Consistent marginals for the spin-1 XY J₁–J₂ chain with a field along z

Each site n ∈ ℤ has a spin Sₙ of length 1 (ħ = 1), and

H = Σₙ [−SˣₙSˣₙ₊₁ − 0.5 SʸₙSʸₙ₊₁ − 0.75 SˣₙSˣₙ₊₂ − 0.375 SʸₙSʸₙ₊₂ − 3 Sᶻₙ].

Bound the ground-state energy per site, e, by requiring a cluster's density matrix to look translation invariant.

Gaps and percentages come from the printed, rounded numbers, unless stated otherwise.

On S₁…S₄, sharing each term equally among its copies gives

K = −(1/3) (Sˣ₁Sˣ₂ + Sˣ₂Sˣ₃ + Sˣ₃Sˣ₄) − (1/6) (Sʸ₁Sʸ₂ + Sʸ₂Sʸ₃ + Sʸ₃Sʸ₄) − (3/8) (Sˣ₁Sˣ₃ + Sˣ₂Sˣ₄) − (3/16) (Sʸ₁Sʸ₃ + Sʸ₂Sʸ₄) − (3/4) (Sᶻ₁ + Sᶻ₂ + Sᶻ₃ + Sᶻ₄),

whose translates add up to H. The sectors of K begin at −3.076535 for even parity of the number of steps down from all spins up and −3.000 for odd. So e ≥ −3.07654 (bounds are verified and rounded outwards). Averaged over translations, the true state has the same reduced density matrix (marginal) on S₁S₂S₃ and S₂S₃S₄, and minimizing ⟨K⟩ under that condition raises the bound to −3.07112. To see what matters, each row below requires one more operator to have the same mean on all its copies in the cluster. Each was picked for its gain and simplicity, from up to 13 tried at that step.

operator | copies' means in the previous optimal density matrix | e ≥ | part of the full gain so far
Sᶻₙ | 0.930, 0.898, 0.898, 0.930 | −3.07135 | 96%
(Sᶻₙ)²(Sᶻₙ₊₁)² | 0.887, 0.883, 0.887 | −3.07114 | 99.6%

The multipliers of these conditions add terms that cancel between translates. Rounded, they give the certificate

K′ = −0.34 Sˣ₁Sˣ₂ − 0.32 Sˣ₂Sˣ₃ − 0.34 Sˣ₃Sˣ₄ − 0.16 Sʸ₁Sʸ₂ − 0.18 Sʸ₂Sʸ₃ − 0.16 Sʸ₃Sʸ₄ − 0.375 Sˣ₁Sˣ₃ − 0.375 Sˣ₂Sˣ₄ − 0.1875 Sʸ₁Sʸ₃ − 0.1875 Sʸ₂Sʸ₄ − 0.6 Sᶻ₁ − 0.9 Sᶻ₂ − 0.9 Sᶻ₃ − 0.6 Sᶻ₄ + 0.06 (Sᶻ₁)²(Sᶻ₂)² − 0.12 (Sᶻ₂)²(Sᶻ₃)² + 0.06 (Sᶻ₃)²(Sᶻ₄)².

The sectors of K′ begin at −3.07124 for even parity and −2.991 for odd. So e ≥ −3.07124. The last row's −3.07114 uses the multipliers before rounding, and the full −3.07112 uses all the conditions, in separate certificates.

On S₁…S₅, equal shares give −3.07652, and equal marginals on S₁…S₄ and S₂…S₅ give −3.0640.

operator | copies' means in the previous optimal density matrix | e ≥ | part of the full gain so far | lost if only this row is dropped (from unrounded values)
Sᶻₙ | 0.932, 0.891, 0.859, 0.891, 0.932 | −3.0649 | 93% | 38%
SˣₙSˣₙ₊₁ | 0.223, 0.211, 0.211, 0.223 | −3.0644 | 97% | 5%
(Sˣₙ)² | 0.609, 0.602, 0.597, 0.602, 0.609 | −3.0641 | 99% | 2%

Rounded, the multipliers of these conditions give

K″ = −0.2 Sˣ₁Sˣ₂ − 0.3 Sˣ₂Sˣ₃ − 0.3 Sˣ₃Sˣ₄ − 0.2 Sˣ₄Sˣ₅ − 0.12 Sʸ₁Sʸ₂ − 0.13 Sʸ₂Sʸ₃ − 0.13 Sʸ₃Sʸ₄ − 0.12 Sʸ₄Sʸ₅ − 0.24 Sˣ₁Sˣ₃ − 0.27 Sˣ₂Sˣ₄ − 0.24 Sˣ₃Sˣ₅ − 0.12 Sʸ₁Sʸ₃ − 0.135 Sʸ₂Sʸ₄ − 0.12 Sʸ₃Sʸ₅ − 0.32 Sᶻ₁ − 0.64 Sᶻ₂ − 1.08 Sᶻ₃ − 0.64 Sᶻ₄ − 0.32 Sᶻ₅ + 0.02 (Sˣ₁)² − 0.04 (Sˣ₃)² + 0.02 (Sˣ₅)².

The sectors of K″ begin at −3.0643 for even parity and −3.014 for odd. So e ≥ −3.0643. The last row's −3.0641 uses the multipliers before rounding, and the full −3.0640 uses all the conditions, in separate certificates.

Matrix-product states of bond dimension χ give e ≤ −3.044 (χ = 2) and −3.046 (χ = 4 to 32). The best product state found has −3.0357, so the correlation energy is about 0.0103. The table's three lower bounds impose no condition, equal means for the terms of H, and equal marginals. The gap from the third to −3.046 is given relative to the correlation energy.

cluster | states | no condition | terms of H | marginals | gap | time
S₁S₂S₃ | 27 | −3.083 | −3.082 | −3.082 | 350% | 0.4 s
S₁…S₄ | 81 | −3.07654 | −3.0713 | −3.07112 | 244% | 0.07 s
S₁…S₅ | 243 | −3.07652 | −3.0641 | −3.0640 | 175% | 2 s

Hence −3.0640 ≤ e ≤ −3.046. The lower bound comes from the marginals on S₁…S₅, by a separate certificate that is not printed. On S₁…S₅, operators outside H close 0.6% of the gap left at −3.0641.

uncertified mean | optimum on 4 spins | on 5 | trial state
SˣₙSˣₙ₊₁ | 0.221 | 0.218 | 0.188
SʸₙSʸₙ₊₁ | −0.087 | −0.074 | −0.056
SˣₙSˣₙ₊₂ | 0.227 | 0.215 | 0.174
SʸₙSʸₙ₊₂ | −0.095 | −0.070 | −0.045
Sᶻₙ | 0.920 | 0.916 | 0.924
(Sᶻₙ)²(Sᶻₙ₊₁)² | 0.884 | 0.872 | 0.877

The optimum has entropy under 0.01 bits on S₁…S₄ but 0.37 on S₁S₂S₃, a drop that no translation-invariant state can have. On S₁…S₅ the drop is 0.39 bits.

With coefficient g on O = Sᶻₙ, equal marginals within S₁…S₄ and freshly optimized trial states with χ ≤ 16 give:

g | e ≥ | e ≤ | product state | gap | ⟨O⟩ at the optimum | in the trial state
−0.75 | −1.858 | −1.846 | −1.830 | 75% | 0.203 | 0.207
−1.5 | −2.0882 | −2.0797 | −2.0714 | 102% | 0.410 | 0.417
−3 | −3.07112 | −3.046 | −3.0357 | 244% | 0.920 | 0.924
−4.5 | −4.5260 | −4.5165 | −4.5000 | 58% | 0.989 | 0.994
−6 | −6.0161 | −6.0106 | −6.0000 | 52% | 0.996 | 0.998